Gap of a frustration-free condensate with 4 modes

N bosons with annihilators a, b, c, d have the Hamiltonian H/N, where H = B₁†B₁ + B₂†B₂ + B₃†B₃ + B₄†B₄ + B₅†B₅ and
B₁ = a² − ac
B₂ = a² − bc
B₃ = ad − bd
B₄ = b² − c²
B₅ = bd − cd
Bound the least nonzero level Δ as N → ∞.

All bounds are rounded outwards (lower ones down, upper ones up).

H is a sum of positive terms hᵢⱼ, one for each pair of particles. On monomials in the creation operators it acts by differentiation, and is an integer matrix. It conserves n(d). Two particles: H = [[4,−1,−1], [−2,1,0], [−2,0,1]] on a²,ac,bc; H = [[1,−1,0], [−1,2,−1], [0,−1,1]] on ad,bd,cd; H = [[2,−2], [−2,2]] on b²,c²; and H = 0 on any other pair. So a pair term has norm 5.

Upper bounds. A condensate φ on which every B vanishes has zero energy. Move one boson to an eigenvector of the weighted sum of ∇B∇Bᵀ/|φ|². That state is an eigenstate of H/N up to an error of order 1/√N, so each nonzero eigenvalue x is at least Δ. A search for condensates with low x gave these examples. By amplitudes a:b:c:d,
0:0:0:1 has [[1,−1,0,0], [−1,2,−1,0], [0,−1,1,0], [0,0,0,0]], x²(x − 1)(x − 3) = 0, so Δ ≤ 1.
1:1:1:0 has [[5,−2,−3,0], [−2,5,−3,0], [−3,−3,6,0], [0,0,0,0]]/3, x²(3x − 7)(x − 3) = 0, so Δ ≤ 7/3.
1:1:1:6 has [[41,−38,−3,0], [−38,77,−39,0], [−3,−39,42,0], [0,0,0,0]]/39, x²(507x² − 2080x + 1713) = 0, so Δ ≤ (80 − √1261)/39 ≤ 1.141.
1:1:1:1 has [[6,−3,−3,0], [−3,7,−4,0], [−3,−4,7,0], [0,0,0,0]]/4, x²(4x − 9)(4x − 11) = 0, so Δ ≤ 9/4.
1:1:1:2 has [[9,−6,−3,0], [−6,13,−7,0], [−3,−7,10,0], [0,0,0,0]]/7, x²(49x² − 224x + 243) = 0, so Δ ≤ (16 − √13)/7 ≤ 1.771.

Lower bounds. H² sums products of pair terms that coincide (≥ 0), share one particle (T) or are disjoint (R ≥ 0). If T + tR ≥ κH for n particles and some fixed t, averaging over the n-subsets of N particles gives T + tR(n − 3)/(N − 3) ≥ κH(N − 2)/(n − 2). For large N the left side is at most H², so Δ ≥ κ/(n − 2). For n = 3, κ is the least generalized eigenvalue away from the zero mode. On the classes of connected states on which H acts:
a³,a²b,a²c,ab²,abc,ac²,b³,b²c,bc²,c³: H = [[12,0,−2,0,−1,0,0,0,0,0], [0,4,0,0,−1,0,0,−2,0,0], [−6,0,6,0,0,−2,0,0,−2,0], [0,0,0,2,0,−2,0,0,0,0], [−6,−2,0,0,2,0,0,0,0,0], [0,0,−2,−2,0,4,0,0,0,0], [0,0,0,0,0,0,6,0,−2,0], [0,−2,0,0,0,0,0,4,0,−6], [0,0,−2,0,0,0,−6,0,4,0], [0,0,0,0,0,0,0,−2,0,6]], T = [[102,2,−26,0,−9,4,0,0,4,0], [6,2,0,0,−1,0,0,−6,0,12], [−78,0,30,4,4,−10,12,0,−10,0], [0,0,4,0,0,−4,0,0,0,0], [−54,−2,8,0,6,0,0,0,0,0], [12,0,−10,−4,0,10,0,0,0,0], [0,0,4,0,0,0,24,0,−12,0], [0,−6,0,0,0,0,0,18,0,−36], [12,0,−10,0,0,0,−36,0,18,0], [0,4,0,0,0,0,0,−12,0,24]], κ(κ − 5)(κ⁷ − 15κ⁶ + 50κ⁵ + 70κ⁴ − 359κ³ − 39κ² + 356κ + 64) = 0, κ = −2.207
a²d,abd,acd,b²d,bcd,c²d: H = [[6,−1,−1,0,−1,0], [−2,3,−1,−2,0,0], [−2,−1,3,0,−1,0], [0,−1,0,6,−1,−2], [−2,0,−1,−2,4,−2], [0,0,0,−2,−1,4]], T = [[18,−5,−3,4,−4,2], [−10,6,−1,−12,4,4], [−6,−1,6,4,−4,0], [4,−6,2,24,−5,−10], [−8,4,−4,−10,12,−6], [2,2,0,−10,−3,10]], 64κ⁵ − 738κ⁴ + 2983κ³ − 4923κ² + 2743κ − 199 = 0, κ = 0.08481
ad²,bd²,cd²: H = [[2,−2,0], [−2,4,−2], [0,−2,2]], T = [[4,−6,2], [−6,12,−6], [2,−6,4]], (κ − 1)(κ − 3) = 0, κ = 1
That proves nothing.
For n = 4, t = 1, κ is the least generalized eigenvalue away from the zero mode. On the classes of connected states on which H acts:
the 15 states connected to a⁴: κ = −0.9698
the 10 states connected to a³d: κ = 1.503
a²d²,abd²,acd²,b²d²,bcd²,c²d²: H = [[8,−2,−1,0,−1,0], [−4,6,−2,−4,0,0], [−2,−2,5,0,−2,0], [0,−2,0,10,−2,−2], [−2,0,−2,−4,7,−4], [0,0,0,−2,−2,6]], T + R = [[48,−20,−4,12,−8,4], [−40,40,−12,−52,14,8], [−8,−12,24,16,−18,4], [12,−26,8,88,−24,−16], [−16,14,−18,−48,52,−32], [4,4,2,−16,−16,32]], 188κ⁵ − 5320κ⁴ + 56255κ³ − 275256κ² + 610452κ − 471616 = 0, κ = 1.626
ad³,bd³,cd³: H = [[3,−3,0], [−3,6,−3], [0,−3,3]], T + R = [[12,−18,6], [−18,36,−18], [6,−18,12]], (κ − 2)(κ − 6) = 0, κ = 2
That proves nothing.

Lower bounds on Δ as n grows. Knabe's version uses only the n-particle gap ε and the pair term's norm, and the other columns are κ/(n − 2):
n | largest matrix | gap ε of H ≥ | Knabe (ε − 5)/(n − 2) | t = 0 | t = 1 | t = 100 | seconds
3 | 10 | 0.3139 | none | fails (≈ −2.2) | fails (≈ −2.2) | fails (≈ −2.2) | 0.02
4 | 15 | 1.099 | none | fails (≈ −1.1) | fails (≈ −0.48) | 0.429 | 0.04
5 | 21 | 2.225 | none | fails (≈ −0.48) | 0.108 | 1 | 0.06
7 | 36 | 5.458 | 0.0916 | fails (≈ −0.057) | 0.746 | 1 | 0.08
10 | 66 | 9 | 1/2 | 0.218 | 1 | 1 | 0.3
15 | 136 | 13.99 | 0.691 | 0.393 | 0.999999 | 0.999999 | 0.4
25 | 351 | 23.99 | 0.825 | 0.489 | 0.999999 | 0.999999 | 3

So Δ = 1 exactly. A worst state (uncertified) at n = 25, t = 100 has mean composition 2:≈0:2:96%, against 0:0:0:100% for the best condensate above.